Ising square-lattice fragment of seven spins with a mode that stretches one bond and shortens another

With Pauli matrices X, Y, Z, and no cut-off on the quanta, whose energy is the unit,
H = h + a†a + gV(a + a†), g = 0.4,
h = 0.5(X₁ + X₂ + X₃ + X₄ + X₅ + X₆ + X₇) − 0.5(Z₁Z₂ + Z₂Z₃ + Z₂Z₆ + Z₃Z₄ + Z₄Z₅ + Z₄Z₆ + Z₆Z₇),
V = Z₂Z₃ − Z₆Z₇.
Enclose the lowest energy E.

Bounds are rounded outwards (lower ones down, upper ones up). Gaps come from the printed numbers.

h has the lowest level −4.598. With |A|² = A†A, dropping |a + gV|² leaves h − 0.16V² ≥ −4.815, where
V² = 2 − 2Z₂Z₃Z₆Z₇.
The bound ignores the commutators
C = [h, V] = −i(Y₂Z₃ + Z₂Y₃ − Y₆Z₇ − Z₆Y₇),
D = [V, C] = −2(X₂ + X₃ + X₆ + X₇),
C†C = 4 + 2(X₂X₃ + X₆X₇) − 2(Y₂Z₃Y₆Z₇ + Y₂Z₃Z₆Y₇ + Z₂Y₃Y₆Z₇ + Z₂Y₃Z₆Y₇).

Eigenstates have ⟨[H, Va]⟩ = ⟨(C − V)a − gV²⟩ = 0. Adding cg times this and its adjoint turns the square into |a + g(1 − c)V − gcC|², and leaves h − g²[(1 + c²)V² − c(1 − c)D + c²C†C]. Its lowest level, a lower bound on E for any c, is at least −4.750 at c = 0.1, −4.733 at 0.15, −4.726 at 0.2, −4.729 at 0.25 and −4.742 at 0.3 (near the best of eleven values tried, 70 ms in all). For c = 0.2 the operator is
h − 0.1664V² + 0.0256D − 0.0064C†C = −0.3584 + 0.5(X₁ + X₄ + X₅) + 0.4488(X₂ + X₃ + X₆ + X₇) − 0.5(Z₁Z₂ + Z₂Z₃ + Z₂Z₆ + Z₃Z₄ + Z₄Z₅ + Z₄Z₆ + Z₆Z₇) − 0.0128(X₂X₃ + X₆X₇) + 0.0128(Y₂Z₃Y₆Z₇ + Y₂Z₃Z₆Y₇ + Z₂Y₃Y₆Z₇ + Z₂Y₃Z₆Y₇) + 0.3328Z₂Z₃Z₆Z₇.

The adiabatic bound works with the coordinate q = (a + a†)/2 instead. The zero-point energy of an oscillator of frequency κ gives a†a ≥ (1 − κ²)q² − (1 − κ)/2, and what is left can be minimized at each q. The lowest level of h + 0.8qV is concave in q, so it lies above its chords, and its slope is at most 1.6 in size. At q = −1, −0.8, …, 1 it is at least −5.17, −4.973, −4.818, −4.707, −4.636, −4.599, −4.59, −4.607, −4.654, −4.733, −4.851. With κ = 0.6 the worst piece is −4.565 + 0.355q + 0.64q² − 0.2, at q ≈ −0.277, so E ≥ −4.815. A finer and wider grid gives −4.790 at κ = 0.65, and a coherent state at q = −0.1 gives E ≤ −4.602.

Ritz gives −4.662 with 1 quantum, −4.6734 with 2 and −4.675667 with 4. From below, E ≥ x if every 128×128 pivot Fₙ = h + n − x − (n + 1)g²VFₙ₊₁⁻¹V is positive, where a completed square shows Fₙ ≥ n/2 for large n. With that and Ritz at 15 quanta, E is in [−4.6756995, −4.6756994] (0.3 s). Relative to the shift from h's level (≈ 0.0777) the gaps are 179% (square), 65% (commutator) and 147% (adiabatic).

uncertified means | h | V² | D | C†C
lowest level at c = 0 | −4.55 | 1.65 | 5.40 | 5.58
at c = 0.2 | −4.56 | 1.57 | 5.15 | 5.50
Ritz state, with ⟨a†a⟩ ≈ 0.055 | −4.53 | 1.43 | 4.80 | 5.87

As g varies, with the lower bounds on the left:
g | square | commutator (c) | adiabatic (κ) | E | coherent state
0.1 | −4.610 | −4.605 (0.2) | −4.619 (0.97) | [−4.602, −4.601] | −4.598
0.2 | −4.644 | −4.625 (0.2) | −4.652 (0.92) | [−4.614, −4.613] | −4.598
0.3 | −4.709 | −4.662 (0.2) | −4.704 (0.82) | [−4.637, −4.636] | −4.600
0.4 | −4.815 | −4.726 (0.2) | −4.790 (0.65) | [−4.676, −4.675] | −4.602
0.6 | −5.227 | −5.032 (0.2) | −5.230 (0.2) | [−4.909, −4.908] | −4.784
0.8 | −6.038 | −5.861 (0.15) | −6.226 (0.1) | [−5.773, −5.772] | −5.750